The band edge of a layered potential

(a) A particle on the line has H = −d²/dx² + V (ħ²/2m = 1). V is periodic, and each period has layers of widths w = (1, 1, 1/2, 1/2) and heights h = (0, 16, 1, 2). Enclose the bottom E₀ of the spectrum.
(b) As in (a), with h = (0, 16, 1, 4).
(c) As in (a), with h = (0, 16, 1, 6).

Bounds are rounded outwards (lower ones down, upper ones up), the free gap is rounded down, and the rank-one test's sum is rounded up. Percentages come from the rounded numbers as printed.

(a) The bottom belongs to a periodic function, and H ≥ V + W′ − W² for any W. The mean of V is μ = (16 + 1/2 + 1)/3 = 35/6, an upper bound. With W′ = μ − V, W passes the interfaces at 0, 35/6, −13/3, −23/12, 0 plus a constant, so centring it gives E₀ ≥ 35/6 − (61/12)² = −2881/144 > −20.01, no better than min V.

On one period −d²/dx² ≥ Δ(1 − |1⟩⟨1|), with Δ ≤ 4π²/(Σw)², the free gap, and |1⟩ the normalized constant. By Cauchy–Schwarz, H ≥ E if E < Δ and Σw/(h + Δ − E) ≤ Σw/Δ. Here 4π²/9 > 13/3 = Δ, and E = 5/3 passes the rank-one test: 3/8 + 3/56 + 3/22 + 3/28 ≤ 0.673 ≤ 9/13. So E₀ ≥ 5/3 > 1.66.

For an upper bound let g be periodic with mean zero and g″ = V − μ, so that ∫Vg = −∫g′². At depth t in each layer, the first-order correction is
  g = 119/72 + 13t/24 − 35t²/12: ∫g′² = 14647/1728, ∫g² = 1229/864
  g = −13/18 − 127t/24 + 61t²/12: ∫g′² = 14959/1728, ∫g² = 398/135
  g = −67/72 + 39t/8 − 29t²/12: ∫g′² = 24073/3456, ∫g² = 20021/138240
  g = 65/72 + 59t/24 − 23t²/12: ∫g′² = 4417/3456, ∫g² = 130729/138240
In all ∫g′² = 14617/576, ∫g² = 377471/69120 and ∫(V − μ)g² = 899431/51840. So 1 + (2/5)g gives E₀ ≤ 35/6 + (−14617/900 + 899431/324000)/(3 + 377471/432000) < 2.36.

So 1.66 ≤ E₀ ≤ 2.36, a gap of 20% of the depth below V's mean (3.55). Numerically (uncertified) E₀ ≈ 2.281. On the same scale the lower bounds −20.01 and 1.66 miss it by 628% and 17%, and the upper bounds 5.84 and 2.36 by 100% and 2.2%.

(b) The mean of V is μ = (16 + 1/2 + 2)/3 = 37/6, an upper bound. With W′ = μ − V, W passes the interfaces at 0, 37/6, −11/3, −13/12, 0 plus a constant, so centring it gives E₀ ≥ 37/6 − (59/12)² = −2593/144 > −18.01, no better than min V.

Here 4π²/9 > 13/3 = Δ, and E = 7/4 passes the rank-one test: 12/31 + 12/223 + 6/43 + 6/79 ≤ 0.657 ≤ 9/13. So E₀ ≥ 7/4 = 1.75.

At depth t in each layer, the first-order correction is
  g = 109/72 + 23t/24 − 37t²/12: ∫g′² = 13279/1728, ∫g² = 5879/4320
  g = −11/18 − 125t/24 + 59t²/12: ∫g′² = 14071/1728, ∫g² = 1891/720
  g = −65/72 + 37t/8 − 31t²/12: ∫g′² = 20161/3456, ∫g² = 16261/138240
  g = 55/72 + 49t/24 − 13t²/12: ∫g′² = 4057/3456, ∫g² = 100169/138240
In all ∫g′² = 13153/576, ∫g² = 66763/13824 and ∫(V − μ)g² = 790889/51840. So 1 + (1/2)g gives E₀ ≤ 37/6 + (−13153/768 + 790889/207360)/(3 + 66763/55296) < 3.01.

So 1.75 ≤ E₀ ≤ 3.01, a gap of 37% of the depth below V's mean (3.40). Numerically (uncertified) E₀ ≈ 2.770. On the same scale the lower bounds −18.01 and 1.75 miss it by 611% and 30%, and the upper bounds 6.17 and 3.01 by 100% and 7.1%.

(c) The mean of V is μ = (16 + 1/2 + 3)/3 = 13/2, an upper bound. With W′ = μ − V, W passes the interfaces at 0, 13/2, −3, −1/4, 0 plus a constant, so centring it gives E₀ ≥ 13/2 − (19/4)² = −257/16 > −16.07, no better than min V.

Here 4π²/9 > 13/3 = Δ, and E = 7/4 passes the rank-one test: 12/31 + 12/223 + 6/43 + 6/103 ≤ 0.639 ≤ 9/13. So E₀ ≥ 7/4 = 1.75.

At depth t in each layer, the first-order correction is
  g = 11/8 + 11t/8 − 13t²/4: ∫g′² = 1351/192, ∫g² = 629/480
  g = −1/2 − 41t/8 + 19t²/4: ∫g′² = 1471/192, ∫g² = 93/40
  g = −7/8 + 35t/8 − 11t²/4: ∫g′² = 1849/384, ∫g² = 487/5120
  g = 5/8 + 13t/8 − t²/4: ∫g′² = 433/384, ∫g² = 8201/15360
In all ∫g′² = 1321/64, ∫g² = 10917/2560 and ∫(V − μ)g² = 8179/640. So 1 + (1/2)g gives E₀ ≤ 13/2 + (−3963/256 + 8179/2560)/(3 + 10917/10240) < 3.48.

So 1.75 ≤ E₀ ≤ 3.48, a gap of 52% of the depth below V's mean (3.35). Numerically (uncertified) E₀ ≈ 3.154. On the same scale the lower bounds −16.07 and 1.75 miss it by 574% and 42%, and the upper bounds 6.50 and 3.48 by 100% and 9.7%.